A band-filling lower bound for the infinite-U Hubbard model on the simple cubic lattice at n = 2/3

Spin-½ electrons move on an infinite three-dimensional lattice, and the operators c are projected so that no site is doubly occupied. The bond vectors, in the lattice basis, are (1,0,0), (0,1,0), (0,0,1). Each site has six bonds.

  H = −Σ_bonds t T_ij,

with T_ij = Σ_σ (c†_iσ c_jσ + h.c.) and n_i = n_i↑ + n_i↓. Here t = 1. There are n = 2/3 electrons per site, and e is the ground-state energy per site. How well does Pauli's principle for the projected operators bound e?

Bounds are rounded outwards (lower ones down, upper ones up), and a tiny safety margin can shift even round values. Gaps and percentages come from the printed numbers.

All sites are equivalent, so a ground state averaged over lattice symmetries and spin rotations has ⟨n_iσ⟩ = 1/3. The projected operators obey {c_iσ, c†_jσ} = δ_ij (1 − n_i,−σ), so a level ε of the hopping matrix holds at most 2/3 of an electron of each spin. For any μ,
  e ≥ (2/3)μ + 2 avg f(ε), with f = min(0, τ) and τ = (2/3)(ε − μ),
where avg is the mean over the levels.

The band is ε = −2 cos k₁ − 2 cos k₂ − 2 cos k₃. Let w sum the products of t over the walks of j steps from the origin to each site. By j:
    1: 1 on (−1,0,0), (0,−1,0), (0,0,−1), (0,0,1), (0,1,0), (1,0,0). Σw² = 6.
    2: 6 on (0,0,0); 2 on (−1,−1,0), (−1,0,−1), (−1,0,1), (−1,1,0), (0,−1,−1), (0,−1,1), (0,1,−1), (0,1,1), (1,−1,0), (1,0,−1), (1,0,1), (1,1,0); 1 on (−2,0,0), (0,−2,0), (0,0,−2), (0,0,2), (0,2,0), (2,0,0). Σw² = 90.
    3: 15 on 6 sites; 6 on 8 sites; 3 on 24 sites; 1 on 6 sites. Σw² = 1860.
    4: 90 on (0,0,0); 48 on 12 sites; 28 on 6 sites; 12 on 24 sites; 6 on 12 sites; 4 on 24 sites; 1 on 6 sites. Σw² = 44730.
    5: 310 on 6 sites; 180 on 8 sites; 110 on 24 sites; 45 on 6 sites; 30 on 24 sites; 20 on 24 sites; 10 on 24 sites; 5 on 24 sites; 1 on 6 sites. Σw² = 1172556.
    6: 1860 on (0,0,0); 1200 on 12 sites; 795 on 6 sites; 480 on 24 sites; 300 on 12 sites; 210 on 24 sites; 90 on 8 sites; 66 on 6 sites; 60 on 48 sites; 30 on 24 sites; 20 on 12 sites; 15 on 24 sites; 6 on 24 sites; 1 on 6 sites. Σw² = 32496156.
The moment M_j = avg ε^j is (−1)^j w at the start, and M_2j = Σw². So M_2 = 6, M_4 = 90, M_6 = 1860 and M_8 = 44730, and odd ones vanish.

A site's |t| add up to 6, so x = ε/6 lies in [−1, 1], and any polynomial p(x) ≤ f there gives a bound. It suffices that p ≤ 0 and p ≤ τ, which exact root isolation confirms. The mean of x^j is M_j/6^j, shown rounded where it is long.
  μ = 0: τ = (2/3)ε, p = −2.448x² + 2x − 0.409, and 0 + 2(−0.409 − 2.448 × 1/6) gives e ≥ −1.6340.
  μ = 0: τ = (2/3)ε, p = 1.627x⁴ − 3.308x² + 2x − 0.32, and 0 + 2(−0.32 − 3.308 × 1/6 + 1.627 × 5/72) gives e ≥ −1.5167.
  μ = 0: τ = (2/3)ε, p = −4.169x⁶ + 6.53x⁴ − 4.604x² + 2x − 0.238, and 0 + 2(−0.238 − 4.604 × 1/6 + 6.53 × 5/72 − 4.169 × 0.039866) gives e ≥ −1.4362.
For the last, with each entry rounded from its exact value:
ε | τ | f | p
−6 | −4.000 | −4.000 | −4.481
−4.5 | −3.000 | −3.000 | −3.004
−3 | −2.000 | −2.000 | −2.046
−1.5 | −1.000 | −1.000 | −1.001
0 | 0 | 0 | −0.238
1.5 | 1.000 | 0 | −0.001
3 | 2.000 | 0 | −0.046
4.5 | 3.000 | 0 | −0.004
6 | 4.000 | 0 | −0.481

Upper bounds come from trial states. Uncorrelated sites, filled at random, have energy 0. A Fermi sea with one fixed spin direction on each site (a net spin of 0.33 per site) gives e ≤ −0.9044. Separate rods holding 2/3 of the bonds, in matrix-product states of bond dimension 50, give e ≤ −0.7776. A gap is the distance from a lower bound to −0.9044, relative to the energy 0.9044 gained over the uncorrelated sites.

Higher degrees use longer walks:
highest degree allowed | μ | lower bound | gap | seconds
2 | 0 | −1.6340 | 81% | 0.1
4 | 0 | −1.5167 | 68% | <0.1
6 | 0 | −1.4362 | 59% | <0.1
8 | 0 | −1.4096 | 56% | 0.1
12 | 0 | −1.3779 | 52% | 0.2
16 | 0 | −1.3632 | 51% | 0.2
24 | 0 | −1.3502 | 49% | 0.3

Without the projection, the degree-24 bound on the free band is −1.8299, a gap of 102%. The table's last row closes 52% of that.

Anderson's bound instead spreads one cell of H − μN over equivalent terms of an operator h on the sites 001 010 011 012 021 111, numbered from 1, and takes its lowest level over all particle numbers. Sites are named by position, so 100 is the site at (1,0,0). The best weights, at μ = 1.71, round to
  h = −3(T_13 + T_23 + T_34 + T_35 + T_36)/5 − 0.56(n_1 + n_2 + n_4 + n_5 + n_6)/5 − 1.15 n_3.
With 0, 1, 2, … electrons the lowest levels are about 0.00, −2.07, −2.518, −2.525, −2.526, −2.518, −1.71. The proved minimum gives e ≥ −2.5257 + 1.71 × 2/3 = −1.3857.
Below, n varies, and new upper bounds are from mean-field states.
n | no projection | degree 24 | cluster | upper bound
1/8 | −0.5902 | −0.5836 | −0.7501 | −0.5017
1/4 | −1.0147 | −0.9753 | −1.3181 | −0.7827
1/2 | −1.5856 | −1.3724 | −1.5875 | −1.0014
2/3 | −1.8299 | −1.3502 | −1.3857 | −0.9044
3/4 | −1.9156 | −1.2217 | −1.2177 | −0.7827
7/8 | −1.9984 | −0.8334 | −0.7501 | −0.5017
The cluster beats the degree-24 bound at n = 3/4 and 7/8.

Result: −1.3502 ≤ e ≤ −0.9044, a gap of 49%. The lower bound comes from band filling at degree 24, by a separate certificate that is not shown.